Sums of squares for the transverse-field Ising comb

Each cell n ∈ ℤ has two spins ½, with Pauli matrices (Xₙ, Yₙ, Zₙ) and (X′ₙ, Y′ₙ, Z′ₙ), and

H = Σₙ [−XₙXₙ₊₁ − 0.25 XₙX′ₙ − 2 (Zₙ + Z′ₙ)].

Bound the ground-state energy per cell, e, by writing H as a constant plus squares.

Bounds are rounded outwards (lower ones down, upper ones up). Gaps come from the printed numbers.

Term by term, e ≥ −5.25. Anticommuting terms do better: (−X₁X₂ − 2Z₁)² = 5 and (−0.25X₁X′₁ − 2Z′₁)² = 4.0625, so e ≥ −√5 − √4.0625 ≥ −4.252.

A square A†A has a nonnegative mean, and a Pauli string's lies in [−1, 1]. Write ≃ for equality once summed over translates.
A = 8 − 8Z′₁ − X₁X′₁ has A†A = 129 − 128Z′₁ − 16X₁X′₁.
B = 11 − 11Z₂ + 3iX₁Y₂ − 3X₂X₃ has B†B = 260 − 242Z₂ − 66X₁X₂ − 66X₂X₃ + 18X₁Z₂X₃ ≃ 260 − 242Z₁ − 132X₁X₂ + 18X₁Z₂X₃.
C = 3Z₂ − 9iX₁Y₂ + 8Y₁Y₂ − 2X₂X₃ has C†C = 158 − 144Z₁ − 54X₁X₂ − 36X₁Z₂X₃.
The summand of H is then ≃ 0.0156 A†A + 0.00629 B†B + 0.00314 C†C − 4.14392 − 0.02566 Z₁ − 0.0032 Z′₁ − 0.0004 X₁X′₁ − 0.00016 X₁X₂ − 0.00018 X₁Z₂X₃, so e ≥ −4.17352, after subtracting the sizes of the leftover strings.

Matrix-product states of bond dimension χ give e ≤ −4.1353 (χ = 2) and −4.1354 (χ = 4 to 32). From its unrounded means, the best has ⟨A†A⟩ = 0.227, ⟨B†B⟩ = 0.83 and ⟨C†C⟩ = 8.58. With their weights these contribute 0.0035 + 0.0052 + 0.0269 = 0.0356 to its excess of about 0.0381 over −4.17352, and the leftover strings the rest. The best product state found has −4.0002, which puts the correlation energy at about 0.1352. Gaps to −4.1354 below are fractions of that.

A semidefinite program finds the best squares built from all strings, of limited length, in a window of sites (ordered 1, 1′, 2, …), with leftover terms of H bounded by their size:

most factors | most sites spanned | window | strings | e ≥ | gap | time
1 | 1 | 4 | 13 | −4.246 | 82% | 0.01 s
1 | 1 | 12 | 37 | −4.1420 | 4.9% | 0.03 s
2 | 2 | 4 | 40 | −4.245 | 81% | 0.03 s
2 | 2 | 10 | 112 | −4.1435 | 6.0% | 0.2 s
2 | 3 | 6 | 100 | −4.164 | 21% | 0.09 s
3 | 3 | 4 | 112 | −4.245 | 81% | 0.06 s
3 | 3 | 6 | 208 | −4.164 | 21% | 0.5 s
2 | 3 | 10 | 184 | −4.1386 | 2.4% | 0.9 s
3 | 4 | 6 | 397 | −4.164 | 21% | 3 s

So −4.1386 ≤ e ≤ −4.1354. The lower bound comes from the row (2, 3, 10), by a separate certificate that is not printed. The row (1, 1, 12) falls from −4.1420 to −5.25 when the squares may not use Xₙ anywhere, −5.016 without Yₙ, −4.383 without X′ₙ and −4.195 without Y′ₙ. Strings that it uses less were not tested.

uncertified mean | best row's optimum | trial state
XₙXₙ₊₁ | 0.275 | 0.260
XₙX′ₙ | 0.067 | 0.067
Zₙ | 0.926 | 0.932
Z′ₙ | 0.998 | 0.998
XₙZₙ₊₁Xₙ₊₂ | 0.069 | 0.034